Moment bounds for two spin-3/2 ions joined by a ligand at 150°

The cluster has eight orbitals and 10 electrons, with model parameters in eV:
- ions A and B: orbitals d₁, d₂ and d₃ at ε = −15; U = 8, J = 1
- ligand L: orbitals x and y at ε = −8; U = 4, J = 0.8
Each atom has Σ εᵢnᵢ + U Σ nᵢ↑nᵢ↓, plus Kanamori's (U − 5J/2)nᵢnⱼ − 2J Sᵢ·Sⱼ + J(c†ᵢ↑c†ᵢ↓cⱼ↓cⱼ↑ + h.c.) for each pair of its orbitals. The hopping −t Σσ (c†ᵢσ cⱼσ + h.c.) has t = 1.16 for A(d₁)–L(x); t = −1.16 for B(d₁)–L(x); t = 0.31 for A(d₁)–L(y) and B(d₁)–L(y).

E(S) is this finite model's lowest energy with total spin S, measured from −76 eV, the rounded minimum without hopping. Do high-degree operators on single atoms or bilinears between atoms give the better lower bound?

Bounds are rounded outwards (lower ones down, upper ones up). Gaps and percentages come from the printed numbers, and those marked ≤ are rounded up.

Writing n(s) for n electrons with spin s, the interacting atoms have these lowest energies at and near their fillings:
- A and B: 2(0) at −23; 2(1) at −25; 3(1/2) at −27; 3(3/2) at −30; 4(0) at −23; 4(1) at −25
- L: 2(0) at −12.8; 2(1) at −14.4; 3(1/2) at −16; 4(0) at −16

Without hopping, a lowest state has 3(3/2) on A, 4(0) on L and 3(3/2) on B, at −30 − 16 − 30. With it, numerical eigenvectors give E(0) ≤ −0.55905, E(1) ≤ −0.55391, E(2) ≤ −0.54348 and E(3) ≤ −0.5274. For certified lower bounds we minimize ⟨H⟩ over symmetric moments that make ⟨X†Y⟩ positive semidefinite for X and Y in one list for the whole cluster, in a state annihilated by Σnᵢ − 10, by the total Sᶻ − S and S⁺, and by operators that lead to an impossible sector. The list always has 1, c, c† and the bilinears within each atom.

One route adds the bilinears between atoms, which gives the D, Q and G conditions. The other makes each interacting atom's density matrix positive, and adds the spin-½ parts of its cubic operators c†cc and quintic ones c†c†ccc, with adjoints, in which just one orbital, a hopping one, appears an odd number of times. For example, with A's orbitals numbered in order, the commutator of c₁↑ with that atom's energy is −15c₁↑ + 8n₁↓c₁↑ + 5n₂↑c₁↑ + 6n₂↓c₁↑ − S⁻₂c₁↓ + c†₁↓c₂↓c₂↑ + 5n₃↑c₁↑ + 6n₃↓c₁↑ − S⁻₃c₁↓ + c†₁↓c₃↓c₃↑. Spin dressing adds Sᶻc↑ + S⁻c↓, with an ion's spin and another atom's hopping electron.

constraints | moments for each S | seconds | E(0) ≥ | E(1) ≥ | E(2) ≥ | gap/|E(0)|
atomic density matrices | 125, 249, 249 | 0.7 | −0.987 | −0.909 | −0.723 | 77%
those + cubic | 245, 489, 489 | 1.3 | −0.5767 | −0.5740 | −0.5626 | 3.2%
those + cubic + quintic | 885, 1769, 1769 | 18 | −0.5716 | −0.5693 | −0.5581 | 2.2%
DQG | 159, 364, 364 | 0.8 | −0.5641 | −0.5569 | −0.54351 | 0.90%
DQG + atomic density matrices | 201, 447, 447 | 1.9 | −0.5641 | −0.5568 | −0.54351 | 0.90%
both routes | 921, 1887, 1887 | 23 | −0.5605 | −0.5562 | −0.54350 | 0.26%
both + spin dressing | 1124, 2343, 2343 | 36 | −0.55930 | −0.55443 | −0.54350 | 0.045%

For the singlet, which hopping takes down to −0.559 eV, the atomic route leaves 2.5 times the gap that DQG does. The trial states put the triplet 5.14 meV above the singlet, and the table proves at least 4.62 meV. These are some uncertified optimal moments for S = 0, each rounded on its own, where a hop is Σσ (c†c + h.c.).

mean of | first row | with cubic | DQG | last row | trial state, symmetrized
electrons in A(d₁) | 1.000 | 1.021 | 1.051 | 1.051 | 1.051
electrons in A(d₂) | 1.042 | 1.017 | 1.000 | 1.000 | 1.000
electrons in L(x) | 1.834 | 1.897 | 1.903 | 1.904 | 1.905
electrons in L(y) | 1.999 | 1.993 | 1.994 | 1.994 | 1.994
electrons in B(d₁) | 1.000 | 1.021 | 1.051 | 1.051 | 1.051
electrons in B(d₂) | 1.042 | 1.017 | 1.000 | 1.000 | 1.000
spin squared on A | 3.604 | 3.645 | 3.655 | 3.659 | 3.659
spin squared on B | 3.604 | 3.645 | 3.655 | 3.659 | 3.659
hop A(d₁)–L(x) | 0.780 | 0.464 | 0.450 | 0.442 | 0.441
hop A(d₁)–L(y) | 0.021 | 0.113 | 0.097 | 0.101 | 0.101
hop L(x)–B(d₁) | −0.780 | −0.464 | −0.450 | −0.442 | −0.441
hop L(y)–B(d₁) | 0.021 | 0.113 | 0.097 | 0.101 | 0.101
spin product of A and B | −3.541 | −3.604 | −3.618 | −3.622 | −3.622

Scaling every hopping changes the comparison as follows.

S | factor | E(S) ≤ | with cubic | gap | DQG | gap
0 | 0.25 | −0.035967 | −0.036059 | 0.26% | −0.035992 | 0.070%
0 | 0.5 | −0.14298 | −0.1444 | 0.99% | −0.14336 | 0.27%
0 | 2 | −2.0796 | −2.214 | 6.5% | −2.1243 | 2.1%
0 | 4 | −6.9109 | −7.435 | 7.6% | −7.044 | 1.9%
1 | 0.25 | −0.035941 | −0.03605 | 0.30% | −0.035957 | ≤0.05%
1 | 0.5 | −0.14259 | −0.1442 | 1.1% | −0.14281 | 0.15%
1 | 2 | −2.0380 | −2.191 | 7.5% | −2.0685 | 1.5%
1 | 4 | −6.8226 | −7.384 | 8.2% | −6.957 | 2.0%
2 | 0.25 | −0.035890 | −0.035990 | 0.28% | −0.035891 | ≤0.01%
2 | 0.5 | −0.14181 | −0.1433 | 1.1% | −0.14182 | ≤0.01%
2 | 2 | −1.94494 | −2.100 | 8.0% | −1.94524 | 0.015%
2 | 4 | −6.61117 | −7.032 | 6.4% | −6.61204 | 0.013%